Stretching zero-point energy of 3,3-dichloropropene

Consider the 8 bonds of 3,3-dichloropropene (SMILES C=CC(Cl)Cl), with the dihedral H–C–C–C near 0°, leaving out all other motion: 1 and 2 are C–Cl (1.807 Å, a = 1.74 Å⁻¹); 3 is C–C (1.491 Å, a = 1.8 Å⁻¹); 4 is C–C (1.335 Å, a = 1.84 Å⁻¹); 5 is C–H (1.096 Å, a = 1.97 Å⁻¹); 6 is C–H (1.095 Å, a = 1.91 Å⁻¹); 7 is C–H (1.093 Å, a = 1.91 Å⁻¹); 8 is C–H (1.095 Å, a = 1.91 Å⁻¹). With Δrᵢ a bond's extension and aᵢ its Morse parameter, let xᵢ = aᵢΔrᵢ ∈ ℝ, pᵢ = −i∂/∂xᵢ and yᵢ = 1 − exp(−xᵢ). Wilson's kinetic matrix and B3LYP/def2-SVP force constants, rounded and without couplings under 0.4%, give symmetric matrices g and f. In cm⁻¹, H = p·gp + y·fy, with

p·gp = 5.71(p₁² + p₂²) + 9.1p₃² + 9.51p₄² + 70.4p₅² + 66.1(p₆² + p₇² + p₈²) − 2.9p₁p₂ − 3.1(p₁p₃ + p₂p₃) − 2.7(p₁p₅ + p₂p₅) − 5.1(p₃p₄ + p₄p₇) − 3.8p₃p₅ − 4.1p₃p₆ − 5.2(p₄p₆ + p₄p₈) − 4.7p₇p₈,
y·fy = 24100(y₁² + y₂²) + 38000y₃² + 73700y₄² + 35300y₅² + 38300y₆² + 38900y₇² + 38400y₈² + 7800y₁y₂ + 5000(y₁y₃ + y₂y₃) − 420(y₁y₄ + y₂y₄) + 880(y₁y₅ + y₂y₅) + 4600y₃y₄ + 600y₃y₅ + 820y₃y₆ + 950y₄y₆ + 760y₄y₇ + 1000y₄y₈.

Bound its lowest eigenvalue E. All claims are about this model, not about experiment.

Bounds, including any figure marked "at least", are rounded outwards (lower ones down, upper ones up); within lower bounds, ε and d·η/2 are rounded up, and the bonds' energies down. The percentages below come from the printed numbers.

Uncoupled, each bond would be a Morse oscillator with energy √(gᵢᵢfᵢᵢ) − gᵢᵢ/4, in all 2·369.532 + 585.773 + 834.812 + 1558.826 + 1574.585 + 1586.999 + 1576.660 = 8456.719. Since |2gᵢⱼpᵢpⱼ| ≤ ε(gᵢᵢpᵢ² + gⱼⱼpⱼ²) for ε = |gᵢⱼ|/√(gᵢᵢgⱼⱼ), and likewise for f, paying for the cross terms leaves the shares (0.462, 0.462, 0.133, 0.415, 0.788, 0.812, 0.862, 0.86) of the gᵢᵢ and (0.734, 0.734, 0.77, 0.919, 0.959, 0.98, 0.992, 0.99) of the fᵢᵢ. So E ≥ 2·215.36 + 187.88 + 516.03 + 1356.52 + 1405.93 + 1468.56 + 1455.84 = 6821.48, and with one quantum in bond 3 the next level is at least 7195.43.

Completing a square with any vector field F(x) gives p·gp ≥ div F − F·g⁻¹F. Take F = N(y − η) for a matrix N with diagonal d, so that div F = Σdᵢ(1 − yᵢ), and put η = f⁻¹d/2. What remains is a quadratic form, and

E ≥ tr N − d·η/2 whenever f − Nᵀg⁻¹N ⪰ 0.

For N = diag(247.5, 247.5, 316.7, 536.8, 1460.8, 1459.8, 1501.2, 1490.7) that matrix has the pivots 11300, 11300, 23200, 36900, 2740, 3120, 2990, 4.08, and E ≥ 7261 − 60.09. The choice N = √(gf) makes the matrix vanish. Its trace is half the sum of the harmonic frequencies 626.1, 760.6, 1101.2, 1675.8, 3146.8, 3153.1, 3188.2, 3254.1, which before their rounding is at least 8452.95. It has d = (353.73, 353.73, 564.82, 822.23, 1575.49, 1589.22, 1602.09, 1591.65) and η = (0.00547, 0.00547, 0.00601, 0.00504, 0.0221, 0.0206, 0.0205, 0.0207), whose unrounded values give d·η/2 ≤ 72.42.

From above, take the product of exp(−bᵢ(1 − mᵢ)xᵢ + bᵢyᵢ), with b = (64.97, 64.97, 64.62, 88.03, 22.39, 24.07, 24.26, 24.1) and means ⟨y⟩ = m = (0.00576, 0.00576, 0.00627, 0.00514, 0.0221, 0.0206, 0.0206, 0.0207). Its energy is 4192.58 (kinetic) + 4192.93 (variances) + 72.94 (m·fm). Ritz's method multiplies it by polynomials in y. Each distance below is to the best opposite bound, 8380.53 or 8380.83, relative to the anharmonic correction 72.42.

method | bound | distance | time
N diagonal | ≥ 7200.91 | 1630% | 50 ms
N on bonds that meet (32 entries) | ≥ 8359.4 | 30% | 70 ms
N full (64 entries) | ≥ 8380.53 | 0.41% | 30 ms
degree 0 (1 function) | ≤ 8458.5 | 108% | 50 ms
degree 2 (45 functions) | ≤ 8386.6 | 8.4% | 70 ms
degree 4 (495 functions) | ≤ 8381.25 | 0.99% | 100 ms
degree 6 (3003 functions) | ≤ 8380.83 | 0.41% | 200 ms

Temple's inequality cannot start, since 7195.43 is 1190 below the trial energy. So 8380.53 ≤ E ≤ 8380.83 for 3,3-dichloropropene, and the uncoupled value is too high by at least 75.

Forcing some entries of N to zero, and maximizing its trace again, shows what the 5 kinds of pair with the largest |NᵢⱼNⱼᵢ| are worth; the loss is the fall in the lower bound. Couplings are relative to the geometric mean of the diagonal, and the correlation of the y's is the Ritz state's.

pairs | bonds | in g | in f | correlation | loss
(3,4) | C–C, C–C | −0.274 | 0.043 | −0.164 | 160
(4,6) | C–C, C–H | −0.104 | 0.009 | −0.055 | 100
(4,7) | C–C, C–H | −0.102 | 0.007 | −0.053 | 98
(4,8) | C–C, C–H | −0.104 | 0.009 | −0.055 | 97
(1,3) (2,3) | C–Cl, C–C | −0.215 | 0.083 | −0.146 | 120

For other masses, recalculate the full N, and the Ritz value at degree 6 with b and m adapted to the new g. A deuteron on bond 5 makes g₅₅ = 37.97 and 7966.55 ≤ E ≤ 7966.87. A deuteron on bond 6 makes g₆₆ = 35.61 and 7960.58 ≤ E ≤ 7960.90. A deuteron on bond 7 makes g₇₇ = 35.61 and 7959.05 ≤ E ≤ 7959.36. A deuteron on bond 8 makes g₈₈ = 35.61 and 7961.70 ≤ E ≤ 7962.00. In this model deuterium therefore prefers bond 7 (C–H), by at least 1.2 cm⁻¹.

Gaps and ratios use the printed bounds unless stated. Intermediate decimals and uncertified values are each rounded from full precision. The final lower bound is that of the full N, kept to eight decimals.